What does it cost to align the spins of Mo³⁶⁺?

Mo³⁶⁺ (carbon-like molybdenum) has 6 electrons and a fixed nucleus, with H = Σᵢ(−½∇ᵢ² − 42/rᵢ) + W (continuum, nonrelativistic, atomic units), where W sums 1/rᵢⱼ over 15 pairs. Bound the lowest energy E(S) at total spin S = 0, 1, 2 and 3, and compare it with the ground state's, E₀.

Bounds, including those on the percentage cost of full polarization, are rounded outwards (lower ones down, upper ones up). Gaps and percentages come from the printed numbers.

The Hartree–Fock determinant 1s² 2s² 2p² ³P gives E₀ ≤ −2512.0. A multiplet of spin S or more has a component with 3 + S electrons up and 3 − S down, which fill levels separately. Without W, shell n holds n² of each at −882/n²:

S | up, by shell | down, by shell | Σ 1/(2n²) | E(S) ≥
0 | 1 + 2 | 1 + 2 | 3/2 | −2646.0
1 | 1 + 3 | 1 + 1 | 3/2 | −2646.0
2 | 1 + 4 | 1 | 3/2 | −2646.0
3 | 1 + 4 + 1 | 0 | 19/18 | −1862.0

This already excludes S = 3 for the ground state. Smearing the 6 electrons to Gaussians of width s lowers their repulsion, and their difference from a screening charge (charges q shaped like exp(−r²/a²)) has a positive Coulomb energy. Dropping that square gives Onsager's inequality W ≥ Σᵢu(rᵢ) − D, with u(r) = maxₛ[Σq erf(r/√(a² + s²))/r − 1/(√(2π)s)] and D = ΣΣqq′/√(π(a² + a′²)). That leaves independent electrons, whose lowest levels we add up. In −½∇² − 42/r + u with no condition on the spin, (q, a) = (1.49, 0.036), (1.97, 0.087), (2.52, 0.17) gives D ≤ 146.20 and, per electron, the lower bounds 1s² −826.20, 2s² −188.47, 2p² −184.70, so E₀ ≥ −2398.74 − 146.20 ≥ −2545.0.

Refitting the screening for each S, and taking a determinant of that spin, brackets each excitation energy:

S | determinant | E(S) ≤ | E(S) ≥ | E(S) − E₀
0 | 1s² 2s² 2p² | −2511.2 | −2545.0 | 0 to 33.8
1 | 1s² 2s² 2p² | −2512.0 | −2545.0 | 0 to 33.0
2 | 1s² 2s 2p³ | −2509.9 | −2541.1 | 0 to 35.1
3 | 1s 2s 2p³ 3s | −1772.5 | −1789.3 | 722.7 to 772.5

Here are the certificates for two of these rows. For S = 2, (q, a) = (1.44, 0.036), (1.98, 0.082), (2.55, 0.16) and D ≤ 151.15 (the unrounded sum of self-energies near 23.0, 19.1, 16.2 and cross terms near 35.9, 25.3, 31.7). For S = 3, (q, a) = (1.14, 0.052), (3.24, 0.12), (1.6, 0.3) and D ≤ 105.01 (the unrounded sum of self-energies near 9.97, 34.9, 3.40 and cross terms near 31.9, 6.76, 18.1). Lower bounds on the filled levels:

subshell | S = 2 | S = 3
1s | 1↑ 1↓ −824.88 | 1↑ −840.33
2s | 1↑ −187.98 | 1↑ −192.61
2p | 3↑ −184.06 | 3↑ −189.88
3s | empty | 1↑ −81.64

So E(2) ≥ −2389.92 − 151.15 ≥ −2541.1 and E(3) ≥ −1684.22 − 105.01 ≥ −1789.3. As −1789.3 > −2512.0, every ground state of Mo³⁶⁺ has S ≤ 2. S = 2 is not excluded: its determinant is 2.1 above the best one, but its gap is 31.2. Between neighbouring rows the bounds prove E(2) < E(3).

Each gap, split by evaluating the steps in the determinant, against its exchange energy X (uncertified):

S | gap | smearing loss | dropped square | the rest | X | gap/X
0 | 33.8 | 17.7 | 15.8 | 0.3 | 44.3 | 0.76
1 | 33.0 | 17.1 | 15.5 | 0.4 | 45.1 | 0.73
2 | 31.2 | 15.8 | 15.1 | 0.3 | 48.0 | 0.65
3 | 16.8 | 7.0 | 9.6 | 0.2 | 37.8 | 0.44

From S = 0 to 3 the antiparallel pairs, which no Fermi hole keeps apart, go from 9 to 0, and the smearing loss from 40% to 19% of X. Full polarization costs between 28.7% and 30.4% of the total binding energy.